Choosing moments to bound the energy of an acyclic C₁₄H₁₆ non-Kekulé diradical in the extended Hubbard model

The molecule is C₁₄H₁₆, with the SMILES [CH2]C([CH2])=C(C=CC=C)C(=C)C(=C)C=C. Its 14 carbons, numbered in that order, have one π orbital each, and the 13 bonds are 1–2–3, 4–5–6–7–8, 9–10, 11–12, 13–14, 2–4, 4–9, 9–11 and 11–13. The Hamiltonian is H = −t Σ hᵢⱼ + U Σ nᵢ↑nᵢ↓ + V Σ (nᵢ − 1)(nⱼ − 1), where hᵢⱼ = Σσ (c†ᵢσ cⱼσ + h.c.) hops along a bond. Here t = 1, U = 6 and V = 1.5 on the bonds, so energies are in units of t.

E₀ is the lowest energy of this finite lattice model with 14 π electrons. Which of 11 families of constraints raise a lower bound on it most cheaply?

Bounds are rounded outwards (lower ones down, upper ones up), and in the table of candidates, shares between 1.5% and 2% are rounded down. Unless stated otherwise, gaps and percentages come from the printed numbers.

The Hückel levels are ±2.2686, ±1.7966, ±1.5655, ±1.1286, ±0.7886, ±0.5282 and 0 (twice), so 14 free electrons leave an open shell, with two in the two orbitals at 0, at a total of −16.15. With the interaction, the best determinant found, with Sᶻ = 1, gives E₀ ≤ −5.355, and a matrix-product state of bond dimension 200 gives E₀ ≤ −6.666. Their difference, 1.311, serves as the correlation energy.

A ground state makes the matrix ⟨A†B⟩ positive semidefinite for A, B in any list of operators, and has ⟨A†(Σnᵢ − 14)⟩ = 0, so the least ⟨H⟩ under these conditions is a lower bound. The first list has 1, cᵢσ, nᵢ, nᵢ↑nᵢ↓, cᵢ↑cᵢ↓, the spins Sᵢ and their adjoints. Averaging over spin rotations, particle–hole conjugation and the symmetry (1↔3) leaves 371 unknown moments, and the bound is −16.153, which up to rounding is no better than dropping the interaction. No state has the optimal moments found. They make atom 11 empty, single and double with probabilities p₀ = 0.000, p₁ = 1.000 and p₂ = 0.000, for which Cauchy–Schwarz limits √(⟨h₉,₁₁⟩² + ⟨h₁₁,₁₂⟩² + ⟨h₁₁,₁₃⟩²) to √(8p₁)(√p₀ + √p₂) = 0.00, yet they have √(0.742² + 1.658² + 0.827²) = 2.00.

At atom 2 the equations of motion are
  [c₂↑, H] = −c₁↑ − c₃↑ − c₄↑ + 6n₂↓c₂↑ + φc₂↑,
  [n₂↓c₂↑, H] = 6n₂↓c₂↑ + φn₂↓c₂↑ − (n₂↓c₁↑ − S⁻₂c₁↓ + c†₁↓c₂↑c₂↓) − (n₂↓c₃↑ − S⁻₂c₃↓ + c†₃↓c₂↑c₂↓) − (n₂↓c₄↑ − S⁻₂c₄↓ + c†₄↓c₂↑c₂↓),
where φ = 1.5(n₁ − 1) + 1.5(n₃ − 1) + 1.5(n₄ − 1) is the potential of the other atoms.
They suggest some of these 11 candidates, each taken together with adjoints, spin-rotated images and i ↔ j:
- Hubbard operators: nᵢ↓cᵢ↑ on the 14 atoms
- singlet pairs: cᵢ↑cⱼ↓ − cᵢ↓cⱼ↑ on the 13 bonds
- triplet pairs: cᵢ↑cⱼ↑ on the 13 bonds
- spin-dressed electrons: Sᶻᵢcⱼ↑ + S⁻ᵢcⱼ↓ on the 13 bonds
- charge-dressed electrons: nᵢcⱼ↑ on the 13 bonds
- pair-dressed holes: c†ⱼ↓cᵢ↑cᵢ↓ on the 13 bonds
- spin-3/2 operators: S⁺ᵢcⱼ↓ on the 13 bonds
- assisted hops: Σσ (nᵢ,−σ − ½)c†ᵢσ cⱼσ on the 13 bonds
- distant charge dressings: nᵢcₖ↑ on the 16 pairs i, k two bonds apart
- distant pair dressings: c†ₖ↓cᵢ↑cᵢ↓ on the 16 pairs i, k two bonds apart
- three-site density matrices: ρ ⪰ 0 on the 16 connected triples

Each round tries every candidate left. The table gives the share of the remaining gap that it closes, and in brackets the moments that it adds. Of those that close at least 2% and a third of the round's largest share, the best per added moment is kept. A row ends when its family is kept. We stop after six rounds. Figures for sets whose bounds aren't printed use unrounded values.

candidate | round 1 | round 2 | round 3 | round 4 | round 5 | round 6
Hubbard operators | 66% (115) | 37% (115)
singlet pairs | 47% (67)
triplet pairs | 0% (67) | 0% (67) | 0% (67) | 0% (52) | 0% (52) | 0% (52)
spin-dressed electrons | 0% (264) | 45% (264) | 22% (385) | 41% (578) | 53% (520)
charge-dressed electrons | 61% (264) | 28% (264) | 62% (385)
pair-dressed holes | 44% (238) | 14% (238) | 3% (371) | 37% (593) | 25% (520) | 19% (728)
spin-3/2 operators | 0% (160) | 19% (160) | 0.3% (148) | <0.1% (133) | 2% (104) | 0% (104)
assisted hops | 46% (783) | 2% (783) | 2% (771) | <0.1% (698) | 6% (624) | 1.9% (624)
distant charge dressings | 0% (349) | 8% (349) | 46% (508) | 23% (759) | 13% (730) | 17% (959)
distant pair dressings | 0% (374) | 1.6% (374) | 17% (533) | 10% (823) | 1.8% (765) | 5% (994)
three-site density matrices | 77% (539) | 75% (524) | 64% (483) | 39% (410)

round | added | moments | largest block | seconds for the kept set | E₀ ≥ | gap/correlation energy
1 | singlet pairs | 438 | 25 | 0.1 | −11.740 | 387%
2 | Hubbard operators | 553 | 26 | 0.3 | −9.857 | 243%
3 | charge-dressed electrons | 938 | 50 | 0.5 | −7.889 | 93%
4 | three-site density matrices | 1348 | 50 | 2.1 | −7.416 | 57%
5 | spin-dressed electrons | 1868 | 74 | 6.4 | −7.020 | 27%
6 | pair-dressed holes | 2596 | 98 | 11 | −6.953 | 22%

The spin-dressed electrons work together with the singlet pairs: they raise the bound by under 0.001 in round 1, but by 2.303 in round 2. Once the charge-dressed electrons are in, the gain from three-site density matrices falls from 2.053 to 0.473. Leaving one family out of the final set multiplies its gap by 1.00 (singlet pairs), 1.87 (Hubbard operators), 1.85 (charge-dressed electrons), 1.86 (three-site density matrices), 1.97 (spin-dressed electrons) and 1.23 (pair-dressed holes).

Here are some uncertified moments of the optima found, beside the symmetry-averaged trial state's. Some spin correlations are left out.

moment | round 1 | round 2 | round 6 | trial state
⟨n₁↑n₁↓⟩ | 0.055 | 0.051 | 0.044 | 0.044
⟨n₂↑n₂↓⟩ | 0.105 | 0.141 | 0.107 | 0.104
⟨n₄↑n₄↓⟩ | 0.088 | 0.148 | 0.106 | 0.094
⟨n₅↑n₅↓⟩ | 0.095 | 0.116 | 0.089 | 0.085
⟨n₆↑n₆↓⟩ | 0.099 | 0.106 | 0.085 | 0.079
⟨h₁₂⟩ | 1.166 | 1.085 | 0.887 | 0.902
⟨h₂₄⟩ | 1.041 | 0.866 | 0.724 | 0.637
⟨h₄₅⟩ | 1.166 | 1.074 | 0.909 | 0.833
⟨h₄₉⟩ | 1.054 | 0.944 | 0.793 | 0.674
⟨h₅₆⟩ | 1.268 | 1.146 | 1.005 | 0.988
⟨S₁·S₂⟩ | – | – | −0.345 | −0.358
⟨S₂·S₄⟩ | – | – | −0.226 | −0.181
⟨S₄·S₅⟩ | – | – | −0.331 | −0.297
⟨S₄·S₉⟩ | – | – | −0.246 | −0.198

The mean occupations per one-electron orbital, each rounded on its own, are:

level | round 1 | round 2 | round 6 | trial state
−2.2686 | 1.968 | 1.965 | 1.825 | 1.799
−1.7966 | 1.956 | 1.928 | 1.770 | 1.752
−1.5655 | 1.964 | 1.883 | 1.743 | 1.716
−1.1286 | 1.957 | 1.805 | 1.668 | 1.652
−0.7886 | 1.961 | 1.677 | 1.579 | 1.564
−0.5282 | 1.910 | 1.516 | 1.494 | 1.507
0.0000 | 1.000 | 1.000 | 1.000 | 1.000
0.5282 | 0.090 | 0.484 | 0.506 | 0.493
0.7886 | 0.039 | 0.322 | 0.421 | 0.436
1.1286 | 0.043 | 0.195 | 0.332 | 0.348
1.5655 | 0.036 | 0.117 | 0.257 | 0.284
1.7966 | 0.044 | 0.072 | 0.230 | 0.248
2.2686 | 0.032 | 0.035 | 0.175 | 0.201

With the multipliers checked in interval arithmetic, the families kept give −6.953 ≤ E₀ ≤ −6.666. For other values of V, here is the bracket with the first list and Hubbard operators, and the share of it that one more family closes.

V | 0 | 0.75 | 3 | 6
E₀ ≤ | −5.421 | −5.983 | −8.718 | −32.381
E₀ ≥ | −6.781 | −8.081 | −16.455 | −40.751
singlet pairs | 0% | 0% | 0.4% | 0.1%
triplet pairs | 0% | 0% | 0% | 0%
spin-dressed electrons | 57% | 36% | 10% | 3%
charge-dressed electrons | 19% | 47% | 69% | 51%
pair-dressed holes | 7% | 5% | 3% | 6%
spin-3/2 operators | 0% | 0% | 0% | 0%
assisted hops | 0% | 1% | 10% | 10%
distant charge dressings | 3% | 28% | 62% | 46%
distant pair dressings | 1% | 13% | 19% | 17%
three-site density matrices | 33% | 49% | 65% | 70%